Bounds on the spin states of a dimer of corner-sharing t₂g ions with four electrons

The cluster has six orbitals and four electrons, with model parameters in eV:
- ion A: orbitals xz, yz and xy at ε = 0, with yz and xy raised by 0.5; U = 2, J = 0.3
- ion B: orbitals xz, yz and xy at ε = −2, with yz and xy raised by 0.5; U = 2, J = 0.3
Each atom has Σ εᵢnᵢ + U Σ nᵢ↑nᵢ↓, plus Kanamori's (U − 5J/2)nᵢnⱼ − 2J Sᵢ·Sⱼ + J(c†ᵢ↑c†ᵢ↓cⱼ↓cⱼ↑ + h.c.) for each pair of its orbitals. The hopping −t Σσ (c†ᵢσ cⱼσ + h.c.) has t = 0.2 for A(xz)–B(xz) and A(yz)–B(yz).

E(S) is this finite model's lowest energy with total spin S, measured from −1.7 eV, the rounded minimum without hopping. Which spin is lowest, and how much of the Hilbert space does a proof need?

Bounds are rounded outwards (lower ones down, upper ones up). Unless stated otherwise, differences and percentages come from the printed numbers, and those marked ≤ are rounded up.

Write n(s) for an atom with n electrons and spin s. The atomic multiplets used below are
- A: 0(0) at 0; 1(1/2) at 0 and 0.5; 2(1) at 1.6; 2(0) at 1.874, 2.2, 2.7 and 3.426; 3(1/2) at 4.917 and 6.083
- B: 1(1/2) at −1.5; 2(1) at −2.4 and −1.9; 2(0) at −1.8; 3(3/2) at −1.7; 3(1/2) at −1.083, −0.8 and 0.083; 4(1) at 1.1

Sort the states of spin S into classes by the multiplet on each atom. If a state's parts have lengths xₖ, then ⟨H⟩ ≥ Σ fₖxₖ² − 2Σ τₖₗxₖxₗ, where fₖ is class k's atomic energy and τₖₗ, for l < k, is the norm of the hopping between two classes. So this comparison matrix's lowest eigenvalue bounds E(S) from below. H also conserves the parity of the electron count in each of {A(xz), B(xz)}, {A(yz), B(yz)}, A(xy) and B(xy), so each parity sector can have its own matrix, and E(S) is at least the least of their bounds. Numerically a lowest state lies in (even, odd, even, odd) for S = 1 and 2. There the matrix has 13 classes for S = 1 and two classes for S = 2.

class | A B | f | τ to earlier rows, S = 1 | τ to earlier rows, S = 2 | x² at the bound, S = 1 | true weight
1 | 1(1/2) 3(3/2) | 0 | – | – | 0.935 | 0.944
2 | 1(1/2) 3(1/2) | 0.9 | – | no such state | 0.006 | 0.002
3 | 2(1) 2(1) | 0.9 | 0.115 to 1, 0.163 to 2 | 0.200 to 1 | 0.019 | 0.017
4 | 1(1/2) 3(1/2) | 1.117 | 0.193 to 3 | no such state | 0.003 | 0.002
5 | 2(0) 2(1) | 1.5 | 0.163 to 1, 0.115 to 2, 0.136 to 4 | no such state | 0.012 | 0.011
6 | 2(1) 2(0) | 1.5 | 0.200 to 2, 0.136 to 4 | no such state | 0.0002 | 0.00009
7 | 2(0) 2(1) | 1.674 | 0.221 to 1, 0.157 to 2, 0.0108 to 4 | no such state | 0.017 | 0.016
8 | 1(1/2) 3(1/2) | 2.283 | 0.0534 to 3, 0.0377 to 5, 0.0377 to 6, 0.0389 to 7 | no such state | 0.0001 | 0.00006
9 | 2(0) 2(1) | 2.5 | 0.0377 to 4, 0.136 to 8 | no such state | <10⁻⁵ | <10⁻⁵
10 | 0(0) 4(1) | 2.8 | 0.231 to 1, 0.163 to 2, 0.193 to 4, 0.0534 to 8 | no such state | 0.007 | 0.007
11 | 2(0) 2(1) | 3.226 | 0.0658 to 1, 0.0466 to 2, 0.0362 to 4, 0.131 to 8 | no such state | 0.0005 | 0.0004
12 | 3(1/2) 1(1/2) | 5.117 | 0.193 to 3, 0.136 to 5, 0.136 to 6, 0.196 to 7, 0.0377 to 9, 0.0188 to 11 | no such state | 0.0002 | 0.0002
13 | 3(1/2) 1(1/2) | 6.283 | 0.0534 to 3, 0.0377 to 5, 0.0377 to 6, 0.0123 to 7, 0.136 to 9, 0.146 to 11 | no such state | <10⁻⁵ | <10⁻⁵

With their entries unrounded, the matrices' lowest eigenvalues are at least −0.0870 and −0.0425. Next, keep all states below a cut in f. Alone they give an upper bound. Keeping their coupling to the rest, whose own block is replaced by floors from its comparison matrix, gives a lower bound. For S = 1 the cuts keep 12, 71 and 96 of 105 states. The last row is a verified diagonalization, and the others took 0.3 s in all.

method | E(1) | E(2)
classes by charge alone | ≥ −0.192 | ≥ −0.084
classes by multiplet | ≥ −0.089 | ≥ −0.043
classes by multiplet and parity | ≥ −0.087 | ≥ −0.043
cut at 1 eV | [−0.087, −0.015] | [−0.043, −0.042]
cut at 3 eV | [−0.084, −0.080] | [−0.043, −0.042]
cut at 6 eV | [−0.084, −0.083] | [−0.043, −0.042]
all states | [−0.0832, −0.0831] | [−0.0425, −0.0424]

For S = 1 the multiplet bound in the sector shown misses the last row's upper end by 0.0039 eV, or 4.7% of |E(1)|, which measures the gain from hopping. Making the true state's couplings between classes all negative accounts for 52% of the unrounded slack; that part is interference around loops of classes. The ground state is a triplet, as the same diagonalization puts the spins not shown at or above 0.55 eV, and the quintet is 40.6 to 40.8 meV higher. Given its upper bound, the rows down to classes by multiplet already exclude the other spin shown.

With every hopping scaled, the bound by multiplet and parity and a numerical eigenvector give these brackets.

factor | E(1) | E(2) | width/|E(1)|
0.25 | [−0.00517, −0.00514] | [−0.00277, −0.00276] | ≤0.59%
0.5 | [−0.02088, −0.02063] | [−0.01098, −0.01097] | 1.2%
1.5 | [−0.207, −0.188] | [−0.09084, −0.09083] | 10%
2 | [−0.382, −0.335] | [−0.15208, −0.15207] | 14%